Delsarte–Yudin bounds for 7 pure states on ℂP² with the double-Gaussian potential exp(−2.5r²) − 0.25 exp(−0.625r²)

N = 7 pure states of a system with 3 levels act as classical particles. Unit vectors x and y have the distance r = √(1 − |⟨x,y⟩|²). The energy E sums exp(−2.5r²) − 0.25 exp(−0.625r²) over all 21 pairs, and E₀ is its minimum. Particles may coincide.

Bounds, including those on the energy's second difference in N, are rounded outwards (lower ones down, upper ones up). Gaps and the slack on the trial come from the printed bounds.

Write exp(−2.5r²) − 0.25 exp(−0.625r²) as f(t), with t = |⟨x,y⟩|². The zonal polynomials of ℂP² are P₁ = (3t − 1)/2, P₂ = (10t² − 8t + 1)/3, P₃ = (35t³ − 45t² + 15t − 1)/4, P₄ = (126t⁴ − 224t³ + 126t² − 24t + 1)/5, P₅ = (462t⁵ − 1050t⁴ + 840t³ − 280t² + 35t − 1)/6, … By the addition theorem, each structure factor S_k = 1 + (2/7) Σ_pairs P_k(t) is a sum of squares. For h = Σ c_k P_k,
E = 24.5 c₀ − 3.5 h(1) + Σ_pairs (f − h) + 3.5 Σ_(k≥1) c_k S_k,
so E₀ ≥ 24.5 c₀ − 3.5 h(1) if h ≤ f and c₁, c₂, … ≥ 0. Numerically f = 0.0614 + 0.351 P₁ + 0.237 P₂ + 0.0794 P₃ + 0.0176 P₄ + 0.00291 P₅ + 0.000383 P₆ + (4.19×10⁻⁵) P₇ + (3.91×10⁻⁶) P₈ + … No coefficient with 1 ≤ k ≤ 20 is below −10⁻⁵.

Linear programs find h, and interval arithmetic proves h ≤ f. The dual optimum (uncertified) gives a particle w partners at each contact point t, and its first negative S_k shows the least degree worth trying next.
degree | t (w) with w ≥ 0.01 | f(t) | lower bound | next S_k ≤ −0.002 (k ≤ 20) | seconds
1 | 0.222 (6) | −0.011 | −0.2244204 | – | 0.04

The best of 300 descents has, numerically, the same distances around every particle. Its pairs lie at t = 2/9 (×21), where f = −0.01069. Its S_k start 0, 0.43, 1.7, 0.69, 0.86, 1.3, 0.81, 0.96. Its verified energy gives −0.2244204 ≤ E₀ ≤ −0.2244203. Random positions average 1.290, so the correlation energy (the amount that the upper bound saves) is 1.514. Relative to the correlation energy, the gap is under 0.0001% at degree 1.

A short certificate is exactly
h = 0.0183 + 0.174 P₁,
with h ≤ f proved on 9 subintervals. It has h(1) = 0.1923 against f(1) = 0.75, so E₀ ≥ −0.224700. Its slack on the trial is 0.000280. From unrounded values, the S_k supply under 0.1% of that. The table shares out the rest, assigning the trial's pairs to the nearest local minimum of f − h.
t | P₁ | f | h | pairs | share of slack
0.222 | −0.167 | −0.0107 | −0.0108 | 21 | over 99.9%

The same h gives E₀ ≥ 0.00915N² − 0.09615N for every N.
N | lower | upper
5 | −0.2520 | −0.2259
6 | −0.24750 | −0.24446
7 | −0.224700 | −0.2244203
8 | −0.1836 | −0.1559
9 | −0.1242 | −0.1112
With the best bounds for 7, this puts E₀(8) − 2E₀(7) + E₀(6) between 0.017 and 0.049.